Ground-state phase diagram of the Ising model on the maple-leaf lattice

The infinite maple-leaf lattice consists of the integer points (x, y) with x + 3y not divisible by 7, with metric R² = x² + xy + y². Each site has a spin σ = ±1, and H = Σ J σᵢσⱼ, counting each pair once, with couplings labelled by symmetry class.

class | R² | example | pairs per site
1 | 1 | (1,0) to (2,0) | 1
1′ | 1 | (1,0) to (0,1) | 1
1″ | 1 | (0,1) to (1,1) | 1/2
2′ | 3 | (2,0) to (0,1) | 1

Bound the ground-state energy per site, E₀, for all real J₁, J₁′, J₁″ and J₂′.

With spatial averages C = ⟨σᵢσⱼ⟩, the energy per site is E = J₁C₁ + J₁′C₁′ + (1/2)J₁″C₁″ + J₂′C₂′. An inequality that holds in every state of a small cluster can be averaged over all the cluster's symmetry images. That makes it a linear constraint on these moments in any configuration, periodic or not. Below, a, b, c, … are the values on a cluster's sites, in order, and brackets give the classes of their pairs.

On the triangle a (1,0), b (2,0), c (0,1) [ab in class 1; ac in 1′; bc in 2′], ⟨(b+c−a)²⟩ = 3 − 2C₁ − 2C₁′ + 2C₂′ ≥ 1, as the sum is odd, so L₁ = 1 − C₁ − C₁′ + C₂′ ≥ 0.
On the equilateral triangle a (1,0), b (0,1), c (1,1) [ac in 1; ab in 1′; bc in 1″], (b+c−a)² ≥ 1 gives L₂ = 1 − C₁ − C₁′ + C₁″ ≥ 0.
On (2,0), (0,1), (1,1) [ac in 1; bc in 1″; ab in 2′], (a+b−c)² ≥ 1 gives L₃ = 1 − C₁ − C₁″ + C₂′ ≥ 0.
On the sites of L₃, (b+c−a)² ≥ 1 gives L₄ = 1 − C₁ + C₁″ − C₂′ ≥ 0.
On the sites of L₂, (a+b−c)² ≥ 1 gives L₅ = 1 − C₁ + C₁′ − C₁″ ≥ 0.
On the sites of L₁, (a−b+c)² ≥ 1 gives L₆ = 1 − C₁ + C₁′ − C₂′ ≥ 0.
On the sites of L₂, (a−b+c)² ≥ 1 gives L₇ = 1 + C₁ − C₁′ − C₁″ ≥ 0.
On the sites of L₁, (a+b−c)² ≥ 1 gives L₈ = 1 + C₁ − C₁′ − C₂′ ≥ 0.
On the sites of L₃, (a−b+c)² ≥ 1 gives L₉ = 1 + C₁ − C₁″ − C₂′ ≥ 0.
On the sites of L₃, (a+b+c)² ≥ 1 gives L₁₀ = 1 + C₁ + C₁″ + C₂′ ≥ 0.
On the sites of L₁, (a+b+c)² ≥ 1 gives L₁₁ = 1 + C₁ + C₁′ + C₂′ ≥ 0.
On the sites of L₂, (a+b+c)² ≥ 1 gives L₁₂ = 1 + C₁ + C₁′ + C₁″ ≥ 0.
On (1,0), (2,0), (1,1) [all pairs in class 1], (a+b+c)² ≥ 1 gives L₁₃ = 1 + 3C₁ ≥ 0.

These enclose a polytope with 10 vertices. As E is linear, its least value at a vertex bounds E₀ from below.

vertex | k with Lₖ = 0 | C₁ | C₁′ | C₁″ | C₂′ | E
I | 1, 2, 3, 4, 5, 6, 7, 8, 9 | 1 | 1 | 1 | 1 | (2J₁ + 2J₁′ + J₁″ + 2J₂′)/2
II | 1, 2, 3, 4, 5, 6, 10, 11, 12 | 1 | −1 | −1 | −1 | (2J₁ − 2J₁′ − J₁″ − 2J₂′)/2
III | 2, 4, 8, 10, 12, 13 | −1/3 | 1/3 | −1 | 1/3 | (2J₁′ + 2J₂′ − 2J₁ − 3J₁″)/6
IV | 3, 5, 7, 9, 11, 13 | −1/3 | −1/3 | 1 | −1/3 | (3J₁″ − 2J₁ − 2J₁′ − 2J₂′)/6
V | 1, 2, 7, 8, 10, 13 | −1/3 | 1 | −1/3 | −1/3 | (6J₁′ − 2J₁ − J₁″ − 2J₂′)/6
VI | 7, 8, 9, 13 | −1/3 | 1/3 | 1/3 | 1/3 | (2J₁′ + J₁″ + 2J₂′ − 2J₁)/6
VII | 1, 3, 7, 10, 11, 13 | −1/3 | 1/3 | 1/3 | −1 | (2J₁′ + J₁″ − 2J₁ − 6J₂′)/6
VIII | 4, 6, 8, 9, 12, 13 | −1/3 | −1/3 | −1/3 | 1 | (6J₂′ − 2J₁ − 2J₁′ − J₁″)/6
IX | 10, 11, 12, 13 | −1/3 | −1/3 | −1/3 | −1/3 | (−2J₁ − 2J₁′ − J₁″ − 2J₂′)/6
X | 5, 6, 9, 11, 12, 13 | −1/3 | −1 | 1/3 | 1/3 | (J₁″ + 2J₂′ − 2J₁ − 6J₁′)/6

Periodic structures realize these:
I: σ = +1 everywhere.
II: σ = −1 only where 2x − y ≡ 1, 2, 4 mod 7 (6-site cell).
III: σ = −1 only where 2x − y ≡ 2, 4, 6 mod 7 (6-site cell).
IV: σ = +1 only where 2x − y ≡ 3, 4 mod 7 (6-site cell).
V: σ = −1 only where 2x − y ≡ 1, 2, 3, 11, 12, 13 mod 14 (12-site cell).
VI: σ = −1 only where 2x − y ≡ 1, 6, 9, 10, 11, 12 mod 14 (12-site cell).
VII: σ = −1 only where 2x − y ≡ 1, 3, 4, 6, 9, 12 mod 14 (12-site cell).
VIII: σ = −1 only where 2x − y ≡ 1, 4, 5, 9, 10, 13 mod 14 (12-site cell).
IX: σ = −1 only where y ≡ 0 mod 2 (12-site cell).
X: σ = −1 only where 2x − y ≡ 1, 2, 5, 6, 10, 11 mod 14 (12-site cell).

As all 10 are realized, the bound is always exact. A realized vertex is a ground state wherever no adjacent vertex (in brackets) is lower, for example:
VIII: 2J₁ + 2J₁′ + J₁″ ≥ 0 (I), 4J₁ ≥ 2J₁′ + J₁″ + 6J₂′ (II), 2J₁′ ≥ J₁″ + 2J₂′ (III), 2J₁′ + J₁″ ≥ 2J₂′ (VI), J₁″ ≥ 2J₁′ + 2J₂′ (X).
IX: 4J₁ ≥ 2J₁′ + J₁″ + 2J₂′ (II), 2J₁′ + 2J₂′ ≥ J₁″ (III), 2J₁′ + J₁″ ≥ 2J₂′ (VII), J₁″ + 2J₂′ ≥ 2J₁′ (X).
X: 4J₁ + 6J₁′ + J₁″ + 2J₂′ ≥ 0 (I), 2J₁ ≥ J₁″ + 2J₂′ (II), 2J₁′ + J₁″ ≥ 2J₂′ (IV), 2J₁′ + 2J₂′ ≥ J₁″ (VIII), 2J₁′ ≥ J₁″ + 2J₂′ (IX).

The last table starts from the box in which each moment has its own range, and admits the Lₖ by cluster size. It counts the region's vertices and those that a structure realizes. The searches whose results were kept took 0.3 s.

inequalities | vertices | realized | relative volume
none | 16 | 2 | 10.1
up to 3 sites | 10 | 10 | 1.00